Densest packings on the stacked honeycomb lattice that avoid given separations

The infinite stacked honeycomb lattice consists of the integer points (x, y, z) with x − y not divisible by 3, with metric R² = x² + xy + y² + 2z². Each site has an occupation n = 0 or 1. Pairs fall into symmetry classes, and no two particles may form a pair of an excluded class.

class | R² | example | pairs per site
1 | 1 | (1,0,0) to (0,1,0) | 3/2
2 | 2 | (1,0,0) to (1,0,1) | 1
3 | 3 | (0,1,0) to (1,0,1), Δz = ±1 | 3
3′ | 3 | (2,0,0) to (0,1,0), Δz = 0 | 3
4 | 4 | (−1,0,0) to (1,0,0) | 3/2
5 | 5 | (0,1,0) to (2,0,1) | 6
6 | 6 | (−1,0,0) to (1,0,1) | 3
7 | 7 | (−2,0,0) to (0,1,0) | 3

Bound the greatest density θ of this hard-core gas, over all configurations, when the excluded classes are {1, 2, 3, 3′, 4}, {1, 2, 3, 3′, 4, 5}, {1, 2, 3, 3′, 4, 5, 6} or {1, 2, 3, 3′, 4, 5, 6, 7}.

An inequality that holds in every state of a small cluster can be averaged over all the cluster's symmetry images. That makes it a linear constraint on θ = ⟨n⟩ in any configuration, periodic or not. Below, a, b, c, … are the values on a cluster's sites, in order, and brackets give the classes of their pairs.

Excluding {1, 2, 3, 3′, 4}.
On the pair a (1,0,0), b (0,1,0) [excluded], ⟨(1−a)(1−b)⟩ = 1 − 2θ ≥ 0. Hence θ ≤ 1/2.
On the right triangle a (1,0,0), b (0,1,0), c (1,0,1) [all pairs excluded], only one particle fits, so 1 − 3θ ≥ 0. Hence θ ≤ 1/3.
On the regular hexagon a (1,0,0), b (2,0,0), c (0,1,0), d (2,1,0), e (0,2,0), f (1,2,0) [all pairs excluded], only one particle fits, so 1 − 6θ ≥ 0. Hence θ ≤ 1/6.
With particles only at (0,1,0), with periods (2,−1,−1), (1,1,1), (1,−2,1) (6-site cell, space group R32), θ = 1/6 is attained.

Excluding {1, 2, 3, 3′, 4, 5}.
On a (1,−1,0), b (1,0,0), c (2,0,0), d (0,1,0), e (1,−1,1), f (1,0,1), g (2,0,1), k (0,1,1) [all pairs excluded], only one particle fits, so 1 − 8θ ≥ 0. Hence θ ≤ 1/8.
With particles only at (0,1,0), (2,1,1), with periods (0,0,2), (2,2,0), (−2,4,0) (16-site cell, space group P6₃/mmc), θ = 1/8 is attained.

Excluding {1, 2, 3, 3′, 4, 5, 6}.
On a (1,0,0), b (2,0,0), c (0,1,0), d (2,1,0), e (0,2,0), f (1,2,0), g (1,0,1), k (2,0,1), l (0,1,1), m (2,1,1), o (0,2,1), p (1,2,1) [all pairs excluded], only one particle fits, so 1 − 12θ ≥ 0. Hence θ ≤ 1/12.
With particles only at (0,1,0), with periods (0,0,2), (3,0,0), (0,3,0) (12-site cell, space group P-62m), θ = 1/12 is attained.

Excluding {1, 2, 3, 3′, 4, 5, 6, 7}. The bound θ ≤ 1/12 still holds.
With the same packing, θ = 1/12 is attained.

excluded classes | sites in the largest cluster that the bound uses | upper bound | packing's density | gap relative to that density
{1, 2, 3, 3′, 4} | 6 | 1/6 | 1/6 | 0
{1, 2, 3, 3′, 4, 5} | 8 | 1/8 | 1/8 | 0
{1, 2, 3, 3′, 4, 5, 6} | 12 | 1/12 | 1/12 | 0
{1, 2, 3, 3′, 4, 5, 6, 7} | 12 | 1/12 | 1/12 | 0